Free energy of the three-species Widom–Rowlinson gas on the square lattice

The infinite square lattice has a site at each integer (x,y). Bonds join sites that differ by (1,0) or (0,1). Each site is empty (0, with n = 0) or holds a particle a, b or c (n = 1). cᵢⱼ is 1 for two particles of different species and otherwise 0. The Boltzmann weight has a factor (1 − cᵢⱼ) for each bond and 8^nᵢ for each site. Bound κ = lim Z^(1/N), where Z sums these weights on a rectangle of N sites with free boundaries. The free energy per site is −kT ln κ.

Bounds are rounded outwards (lower ones down, upper ones up). Gaps and percentages come from the printed numbers.

Let λₙ and μₙ be the growth factors of Z per row on an open strip and on a cylinder, with rows of n sites. Building Z column by column instead uses a matrix S that is symmetric, because the weights are mirror symmetric. Rayleigh's principle for S, with half of a strip as trial vector, gives κ^(n−m) ≥ λₙ/λₘ for odd m < n, and tr Sⁿ gives κⁿ ≤ μₙ for even n (Calkin–Wilf).

Each growth factor is the top eigenvalue of a transfer matrix T. Rows equivalent under spatial symmetry, exchanging b with c or exchanging a with b form one class. Entry (i, j) sums the weights of all rows of class j that can follow one of class i. Rows that are forbidden, or that nothing can follow, are left out.

Strip of 1, on 0, a: T = [1 24; 1 8], so λ₁ = (9 + √145)/2 ≈ 10.521.
Strip of 2, on 00, 0a, aa: T = [1 48 192; 1 32 64; 1 16 64] has the characteristic factor x³ − 97x² + 880x + 2048, so λ₂ ≈ 86.560. Closing it changes nothing, so μ₂ = λ₂.
Strip of 3, on 000, 00a, 0a0, 0aa, a0a, a0b, aaa: T = [1 48 24 384 192 384 1536; 1 32 24 256 64 128 512; 1 48 8 128 192 384 512; 1 32 8 128 64 128 512; 1 16 24 128 64 0 512; 1 16 24 128 0 64 0; 1 16 8 128 64 0 512] maps (12, 5, 5, 4, 4, 1, 4) to (9204, 3748, 4004, 3156, 3028, 788, 2948), so 2948/4 ≤ λ₃ ≤ 4004/5. Numerically, λ₃ ≈ 750.34.
Cylinder of 3, on 000, 00a, 0aa, aaa: T = [1 72 576 1536; 1 56 320 512; 1 40 192 512; 1 24 192 512] maps (15, 6, 5, 5) to (11007, 4511, 3775, 3679), so 11007/15 ≤ μ₃ ≤ 3775/5. Numerically, μ₃ ≈ 741.61.
Cylinder of 4, on 0000, 000a, 00aa, 0a0a, 0a0b, 0aaa, aaaa: T = [1 96 768 384 768 6144 12288; 1 80 512 256 512 3072 4096; 1 64 384 128 256 2048 4096; 1 64 256 256 384 2048 4096; 1 64 256 192 448 1024 0; 1 48 256 128 128 2048 4096; 1 32 256 128 0 2048 4096] maps (12, 5, 4, 4, 1, 4, 4) to (79596, 32668, 27212, 27340, 6668, 26492, 26284), so 32668/5 ≤ μ₄ ≤ 27340/4. Numerically, μ₄ ≈ 6601.8.

Each eigenvalue lies between a Rayleigh quotient and the largest ratio (Tv)ᵢ/vᵢ of a positive vector (Collatz–Wielandt), and what follows uses those enclosures unrounded, or the exact values. The table takes the best m, and gives the least gap so far in ln κ over the estimated entropy, Δ ≈ 0.35 per site. The time at n = 5 includes finding μ₅.
n | m | κ ≥ | κ ≤ | gap/Δ | time
2 | 1 | 8.2275 | 9.3038 | 35% | <0.01 s
3 | 1 | 8.4451 | – | 28% | <0.01 s
4 | 3 | 8.8722 | 9.0140 | 4.5% | <0.01 s
5 | 3 | 8.9140 | – | 3.2% | 0.01 s
6 | 5 | 8.9866 | 9.0034 | 0.53% | 0.04 s
7 | 5 | 8.9919 | – | 0.37% | 0.04 s
8 | 7 | 9.000821 | 9.002690 | 0.059% | 1 s
9 | 7 | 9.0014 | – | 0.041% | 2 s

The trial vector may also weight the states 0, a, b, c along each side of the strip: (1, 1, 0, 0) lifts √(λ₃/λ₁) from 8.4451 to 9.0012, and (1, 1, 0, 0) lifts √(λ₅/λ₃) from 8.914088 to 9.002628.

Altogether 9.002628 ≤ κ ≤ 9.002690, so 2.1975165 ≤ ln κ ≤ 2.1975235. Averaging each interaction independently, like Pauling, gives κ ≈ 25 × (241/625)² = 3.7172, whose logarithm lies 253% of Δ below the lower bound.